Choosing moments to bound the energy of a C₁₃H₁₃ radical with one hexagon in the Hubbard model

The molecule is C₁₃H₁₃, with the SMILES [CH2]C(=C)C(=C)c1ccccc1C=C. Its 13 carbons, numbered in that order, have one π orbital each, and the 13 bonds are 1–2–3, 4–5, 6–7–…–13, 2–4, 4–6 and 6–11. The Hamiltonian is H = −t Σ hᵢⱼ + U Σ nᵢ↑nᵢ↓, where hᵢⱼ = Σσ (c†ᵢσ cⱼσ + h.c.) hops along a bond. Here t = 1 and U = 3, so energies are in units of t.

E₀ is the lowest energy of this finite lattice model with 13 π electrons. Which of 10 families of constraints raise a lower bound on it most cheaply?

Bounds are rounded outwards (lower ones down, upper ones up). Unless stated otherwise, gaps and percentages come from the printed numbers.

The Hückel levels are ±2.324, ±1.848, ±1.414, ±1.147, ±0.765, ±0.530 and 0, so 13 free electrons leave an open shell, with one in the orbital at 0, at a total of −16.06. With the interaction, the best determinant found gives E₀ ≤ −7.5790, and a matrix-product state of bond dimension 200 gives E₀ ≤ −8.9003. Their difference, 1.3213, serves as the correlation energy.

A ground state chosen with total Sᶻ = ½ makes the matrix ⟨A†B⟩ positive semidefinite for A, B in any list of operators, and has ⟨A†(Σnᵢ − 13)⟩ = ⟨A†(Sᶻ − ½)⟩ = 0, so the least ⟨H⟩ under these conditions is a lower bound. The first list has 1, cᵢσ, nᵢ, nᵢ↑nᵢ↓, cᵢ↑cᵢ↓, the spins Sᵢ and their adjoints. Averaging over particle–hole conjugation and the symmetry (1↔3) leaves 559 unknown moments, and the bound is −16.0586, which up to rounding is no better than dropping the interaction. No state has the optimal moments found. They make atom 2 empty, single and double with probabilities p₀ = 0.000, p₁ = 1.000 and p₂ = 0.000, for which Cauchy–Schwarz limits √(⟨h₁₂⟩² + ⟨h₂₃⟩² + ⟨h₂₄⟩²) to √(8p₁)(√p₀ + √p₂) = 0.00, yet they have √(1.320² + 1.320² + 0.707²) = 2.00.

At atom 2 the equations of motion are
  [c₂↑, H] = −c₁↑ − c₃↑ − c₄↑ + 3n₂↓c₂↑,
  [n₂↓c₂↑, H] = 3n₂↓c₂↑ − (n₂↓c₁↑ − S⁻₂c₁↓ + c†₁↓c₂↑c₂↓) − (n₂↓c₃↑ − S⁻₂c₃↓ + c†₃↓c₂↑c₂↓) − (n₂↓c₄↑ − S⁻₂c₄↓ + c†₄↓c₂↑c₂↓).
They suggest some of these 10 candidates, each taken together with adjoints, spin-rotated images and i ↔ j:
- Hubbard operators: nᵢ↓cᵢ↑ on the 13 atoms
- bond hops: c†ᵢσ cⱼσ′ on the 13 bonds
- spin-dressed electrons: Sᶻᵢcⱼ↑ + S⁻ᵢcⱼ↓ on the 13 bonds
- pair-dressed holes: c†ⱼ↓cᵢ↑cᵢ↓ on the 13 bonds
- electron triples: cᵢ↑cᵢ↓cⱼ↑ on the 13 bonds
- exchange operators: Sᵢ·Sⱼ on the 13 bonds
- distant spin dressings: Sᶻᵢcₖ↑ + S⁻ᵢcₖ↓ on the 17 pairs i, k two bonds apart
- distant hops: c†ᵢσ cₖσ′ on the 17 pairs i, k two bonds apart
- two-site density matrices: ρ ⪰ 0 on the 13 bonds
- three-site density matrices: ρ ⪰ 0 on the 17 connected triples

Each round tries every candidate left. The table gives the share of the remaining gap that it closes, and in brackets the moments that it adds. Of those that close at least 2% and a third of the round's largest share, the best per added moment is kept. A row ends when its family is kept. We stop after four rounds. Figures for sets whose bounds aren't printed use unrounded values.

candidate | round 1 | round 2 | round 3 | round 4
Hubbard operators | 89% (200) | 81% (164)
bond hops | 84% (878) | 75% (854) | 7% (854) | 15% (776)
spin-dressed electrons | 0% (561) | 42% (525) | 58% (767)
pair-dressed holes | 52% (503) | 23% (479) | 11% (721) | 8% (1175)
electron triples | 0% (338) | 9% (314) | 0% (314) | 0% (298)
exchange operators | 0% (309) | 0% (309) | 0% (309) | 0% (309)
distant spin dressings | 0% (784) | 15% (784) | 31% (1050) | 44% (1745)
distant hops | 4% (1242) | 11% (1242) | 1% (1211) | 12% (1141)
two-site density matrices | 41% (36)
three-site density matrices | 74% (1426) | 57% (1390) | 23% (1343) | 28% (1140)

round | added | moments | largest block | seconds for the kept set | E₀ ≥ | gap/correlation energy
1 | two-site density matrices | 595 | 24 | 0.8 | −13.1593 | 322%
2 | Hubbard operators | 759 | 24 | 1.0 | −9.7101 | 61%
3 | spin-dressed electrons | 1526 | 48 | 3.5 | −9.2368 | 25%
4 | distant spin dressings | 3271 | 79 | 22 | −9.0889 | 14%

The spin-dressed electrons work together with the two-site density matrices: they raise the bound by under 0.001 in round 1, but by 1.801 in round 2. Once the Hubbard operators are in, the gain from bond hops falls from 3.194 to 0.054. Leaving one family out of the final set multiplies its gap by 1.00 (two-site density matrices), 12 (Hubbard operators), 3.0 (spin-dressed electrons) and 1.78 (distant spin dressings).

Here are some uncertified moments of the optima found, beside the symmetry-averaged trial state's. Spin correlations are left out where the energy needn't fix them yet.

moment | round 1 | round 2 | round 4 | trial state
⟨n₁↑n₁↓⟩ | 0.057 | 0.061 | 0.076 | 0.078
⟨n₂↑n₂↓⟩ | 0.057 | 0.148 | 0.148 | 0.149
⟨n₄↑n₄↓⟩ | 0.050 | 0.131 | 0.144 | 0.146
⟨n₅↑n₅↓⟩ | 0.050 | 0.071 | 0.096 | 0.103
⟨n₆↑n₆↓⟩ | 0.049 | 0.130 | 0.152 | 0.161
⟨h₁₂⟩ | 1.103 | 1.129 | 1.099 | 1.109
⟨h₂₄⟩ | 1.182 | 0.778 | 0.706 | 0.660
⟨h₄₅⟩ | 1.174 | 1.248 | 1.341 | 1.406
⟨h₄₆⟩ | 1.023 | 0.840 | 0.762 | 0.686
⟨h₆₇⟩ | 1.173 | 1.058 | 1.097 | 1.113
⟨S₁·S₂⟩ | – | – | −0.307 | −0.312
⟨S₂·S₄⟩ | – | – | −0.110 | −0.092
⟨S₄·S₅⟩ | – | – | −0.423 | −0.450
⟨S₄·S₆⟩ | – | – | −0.120 | −0.093

The mean occupations per one-electron orbital, each rounded on its own, are:

level | round 1 | round 2 | round 4 | trial state
−2.324 | 1.985 | 1.956 | 1.919 | 1.921
−1.848 | 1.940 | 1.923 | 1.895 | 1.889
−1.414 | 1.975 | 1.881 | 1.875 | 1.870
−1.147 | 1.987 | 1.829 | 1.845 | 1.840
−0.765 | 1.968 | 1.700 | 1.780 | 1.794
−0.530 | 1.886 | 1.552 | 1.698 | 1.746
0.000 | 1.000 | 1.000 | 1.000 | 1.000
0.530 | 0.114 | 0.448 | 0.302 | 0.254
0.765 | 0.032 | 0.300 | 0.220 | 0.206
1.147 | 0.013 | 0.171 | 0.155 | 0.160
1.414 | 0.025 | 0.119 | 0.125 | 0.130
1.848 | 0.060 | 0.076 | 0.106 | 0.111
2.324 | 0.015 | 0.044 | 0.081 | 0.080

With the multipliers checked in interval arithmetic, the families kept give −9.0889 ≤ E₀ ≤ −8.9003. For other values of U, here is the bracket with the first list and Hubbard operators, and the share of it that one more family closes. Families that would need 1800 moments or more in the original model are left out.

U | 1 | 2 | 4 | 8 | 16
E₀ ≤ | −13.184 | −10.807 | −7.414 | −4.207 | −2.186
E₀ ≥ | −13.344 | −11.296 | −8.462 | −5.416 | −3.027
bond hops | 1% | 3% | 4% | 4% | 3%
spin-dressed electrons | 63% | 61% | 56% | 55% | 58%
pair-dressed holes | 17% | 11% | 7% | 4% | 3%
electron triples | 0% | 0% | 0% | 0% | 0%
exchange operators | 0% | 0% | 0% | 0% | 0%
two-site density matrices | 4% | 0.3% | 0.1% | 0.4% | 1%